Two equal rooms joined by two doors

The hard box 0 < x < 18, 0 < y < 10 has a thin hard wall at x = 9, open for 1 < y < 6 and 7 < y < 8. Bound the lowest levels of the continuum −∇².

Bounds, including those on the lowest level's shift, are rounded outwards (lower ones down, upper ones up). Gaps and the shift come from the printed numbers.

Without the wall, the first levels are 53π²/4050 = 0.1292 and 181π²/8100 = 0.220543. With the doors shut, the first is 181π²/8100 = 0.220543. At energy E, the mode sin qy with q = mπ/10 has κ = √(q² − E), and with unit value at the wall and zero at both ends, its slope drops there by D = 2κ coth 9κ.

Weinstein's method lowers the levels by relaxing ψ = 0 on the wall to the single condition ∫gψ dy = 0. Take g = 1 on (0, 0.75), 7 on (0.75, 1), 12 on (6, 6.25), 4 on (6.25, 6.75), 6 on (6.75, 7), 5 on (8, 8.25) and 1 on (8.25, 10), so that G = ∫g sin qy dy = [1 + 6 cos(3q/4) − 7 cos(q) + 12 cos(6q) − 8 cos(25q/4) + 2 cos(27q/4) − 6 cos(7q) + 5 cos(8q) − 4 cos(33q/4) − cos(10q)]/q. At E = 0.175:

m | κ | D | G | G²/D ≤
1 | 0.27623i | −0.7185 | 7.567 | −79.69
2 | 0.4688 | 0.9380 | −5.878 | 36.84
3 | 0.8445 | 1.689 | 2.423 | 3.48
4 | 1.185 | 2.370 | 5.615 | 13.31
5 | 1.514 | 3.028 | 0.144 | 0.01
6 | 1.838 | 3.676 | −0.966 | 0.26
7 | 2.159 | 4.318 | 6.913 | 11.07
8 | 2.478 | 4.956 | 0.959 | 0.19
9 | 2.7963 | 5.593 | −2.101 | 0.79
10 | 3.1136 | 6.227 | 5.048 | 4.10

The later terms add at most 9.29, for a total of at most −0.35. A negative total means that the constraint removes the one level below E, so λ₁ ≥ 0.175. From above, let ψ solve −∇²ψ = Eψ in each room. Across the doors it is piecewise linear, with 0 at the ends and 3 at 1.5, 6 at 3.5, 4 at 5.5 and 1 at 7.5. Its transform is F = [−6 sin(q) + 9/2 sin(3q/2) + 5/2 sin(7q/2) + 7 sin(11q/2) − 8 sin(6q) − 2 sin(7q) + 4 sin(15q/2) − 2 sin(8q)]/q². At E = 0.179:

m | κ | D | F | F²D ≤
1 | 0.28338i | −0.8443 | 17.798 | −267.4
2 | 0.46453 | 0.9295 | 11.347 | 119.7
3 | 0.8422 | 1.684 | −2.282 | 8.8
4 | 1.1833 | 2.367 | −4.622 | 50.6
5 | 1.5127 | 3.025 | −0.188 | 0.2
6 | 1.837 | 3.674 | 0.014 | 0.1
7 | 2.158 | 4.316 | −2.587 | 28.9
8 | 2.4774 | 4.955 | −0.435 | 1.0
9 | 2.7956 | 5.591 | 0.512 | 1.5
10 | 3.113 | 6.226 | −1.824 | 20.8

The later terms add at most 34.2, for a total of at most −1.6. This has the sign of ∫|∇ψ|² − Eψ², so λ₁ ≤ 0.179. With several functions of each kind the sums become matrices, whose negative eigenvalues count the levels. The first row below starts afresh, with a constant g on each piece of wall and a single hat function in each door, and later rows subdivide these, most finely near the wall's tips. Levels that the first row already fixes to within 0.05% are left out.

functions g, ψ | λ₁ | λ₃ | λ₄ | λ₅ | λ₁'s gap/shift | time
3, 2 | 0.172 to 0.187 | 0.405 to 0.431 | 0.5090 to 0.5167 | 0.5166 to 0.5260 | 34% | 0.2 s
11, 8 | 0.1752 to 0.1780 | 0.4101 to 0.4148 | 0.5130 to 0.5163 | 0.5166 to 0.5167 | 6.3% | 0.2 s
21, 18 | 0.17596 to 0.17656 | 0.4111 to 0.4122 | 0.5138 to 0.5146 | 0.5166 to 0.5167 | 1.4% | 0.3 s
45, 40 | 0.176191 to 0.176253 | 0.4115 to 0.4117 | 0.5141 to 0.5143 | 0.5166 to 0.5167 | 0.14% | 0.6 s

The shift of λ₁ from the shut room is 0.04429 to 0.04436, and the table divides by the first. This shift is also the splitting from the lowest odd state, since that ignores the doors.